A two-dimensional donor in a lens-shaped cavity and an electric field

Hard parabolas keep an electron to r + z < 3 and r − z < 4, with H = −½∇² − 1/r − 0.2z, in effective atomic units. Enclose E, the lowest level that is even in y, in the continuum (y, z) plane.

Bounds are rounded outwards (lower ones down, upper ones up), as are the least and greatest ratios before they are added. Gaps come from the printed numbers.

The cavity runs from z = −2 to 1.5, so the free atom gives E ≥ −2 − 0.3.

With ξ = r + z, η = r − z and ψ = f(ξ)g(η), r(H − ε)ψ/ψ = α(ξ) + β(η) − 1, where
  αf = −ξf″ − ½f′ + (−0.05ξ² − ½εξ)f,
  βg = −ηg″ − ½g′ + (0.05η² − ½εη)g.
For positive f and g that vanish at the wall, min α + min β ≥ 1 proves E ≥ ε, and max α + max β ≤ 1 proves E ≤ ε, since (H − ε)ψ/ψ then has one sign (Barta). Put ξ = 3t in f and η = 4t in g, with derivatives in t from now on. When a quotient's numerator and denominator are expanded in t^j(1 − t)^(n − j), it is a weighted mean of the ratios of their coefficients.

At ε = −2.5:
  6αf = −2t f″ − f′ + (22.5t − 2.7t²)f, and a finite α needs f″(1) = −½f′(1),
  f = (1 − t)(16 − 33t + 36t² − 20t³ + 5t⁴) = 16 − 49t + 69t² − 56t³ + 25t⁴ − 5t⁵,
  α = (49 − 5t − 310.7t² + 674.1t³ − 547.2t⁴ + 166.5t⁵ − 13.5t⁶)/[6(16 − 33t + 36t² − 20t³ + 5t⁴)],
  with ratios 49/96 ≈ 0.510, 289/378 ≈ 0.765, 399.3/666 ≈ 0.600, 361.3/684 ≈ 0.528, 295.9/426 ≈ 0.695, 120.6/150 ≈ 0.804, 13.2/24 ≈ 0.550.
  βg = −0.25t g″ − 0.125g′ + (5t + 0.8t²)g, and a finite β needs g″(1) = −½g′(1),
  g = (1 − t)(42 − 126t + 175t² − 131t³ + 52t⁴ − 8t⁵) = 42 − 168t + 301t² − 306t³ + 183t⁴ − 60t⁵ + 8t⁶,
  β = (21 + 5.25t − 227.4t² + 502.7t³ − 449t⁴ + 155.2t⁵ + 1.6t⁶ − 6.4t⁷)/(42 − 126t + 175t² − 131t³ + 52t⁴ − 8t⁵),
  with ratios 21/42 ≈ 0.500, 152.25/168 ≈ 0.906, 245.1/301 ≈ 0.814, 179.45/324 ≈ 0.554, 127.8/228 ≈ 0.561, 70.15/104 ≈ 0.675, 17.3/29 ≈ 0.597, 2.95/4 ≈ 0.738.
Since 0.51 + 0.50 > 1, E ≥ −2.5.

At ε = −1.5:
  6αf = −2t f″ − f′ + (13.5t − 2.7t²)f,
  f = (1 − t)(32 − 50t + 50t² − 28t³ + 9t⁴ − t⁵) = 32 − 82t + 100t² − 78t³ + 37t⁴ − 10t⁵ + t⁶,
  α = (82 − 86t − 109.4t² + 426t³ − 447t⁴ + 197.1t⁵ − 37.8t⁶ + 2.7t⁷)/[6(32 − 50t + 50t² − 28t³ + 9t⁴ − t⁵)],
  with ratios 82/192 ≈ 0.4271, 488/1044 ≈ 0.4674, 1096.6/2532 ≈ 0.4331, 1459/3552 ≈ 0.4108, 1313/3102 ≈ 0.4233, 750.1/1680 ≈ 0.4465, 230.4/522 ≈ 0.4414, 27.6/72 ≈ 0.3833.
  βg = −0.25t g″ − 0.125g′ + (3t + 0.8t²)g,
  g = (1 − t)(24 − 59t + 72t² − 48t³ + 17t⁴ − 2t⁵) = 24 − 83t + 131t² − 120t³ + 65t⁴ − 19t⁵ + 2t⁶,
  β = (83/8 − 15.875t − 20.675t² + 78.425t³ − 69.9t⁴ + 12.6t⁵ + 7.6t⁶ − 1.6t⁷)/(24 − 59t + 72t² − 48t³ + 17t⁴ − 2t⁵),
  with ratios (83/8)/24 ≈ 0.4323, 56.75/109 ≈ 0.5206, 101.95/222 ≈ 0.4592, 100.05/267 ≈ 0.3747, 82.675/205 ≈ 0.4033, 46.45/100 ≈ 0.4645, 10.8/29 ≈ 0.3724, 0.95/4 ≈ 0.2375.
Since 0.468 + 0.521 < 1, E ≤ −1.5.

Polynomials fitted to flatten α and β do better, and are checked exactly. Numerical solutions guide the fits and each ε. The ranges are taken at ε ≈ E, and gaps are relative to the free level's binding 2. Degrees 2, 3 and 4 gave no enclosure.
degree | range of α | range of β | lower | upper | relative gap | seconds
6 | 0.0092 | 0.036 | −2.07 | −1.86 | 0.11 | 0.2
8 | 1.6e-4 | 7.3e-4 | −1.9696 | −1.9658 | 0.0019 | 0.2
11 | 1.5e-7 | 2.3e-7 | −1.9677369 | −1.9677351 | 9.0e-7 | 0.2
α and β approach the separation constants 0.4942 and 0.5058 (uncertified).

Varying the limit on r + z:
limit on r + z | lower | upper
2.1 | −1.8453 | −1.8452
2.7 | −1.9459 | −1.9458
3 | −1.9678 | −1.9677
4.2 | −1.9962 | −1.9961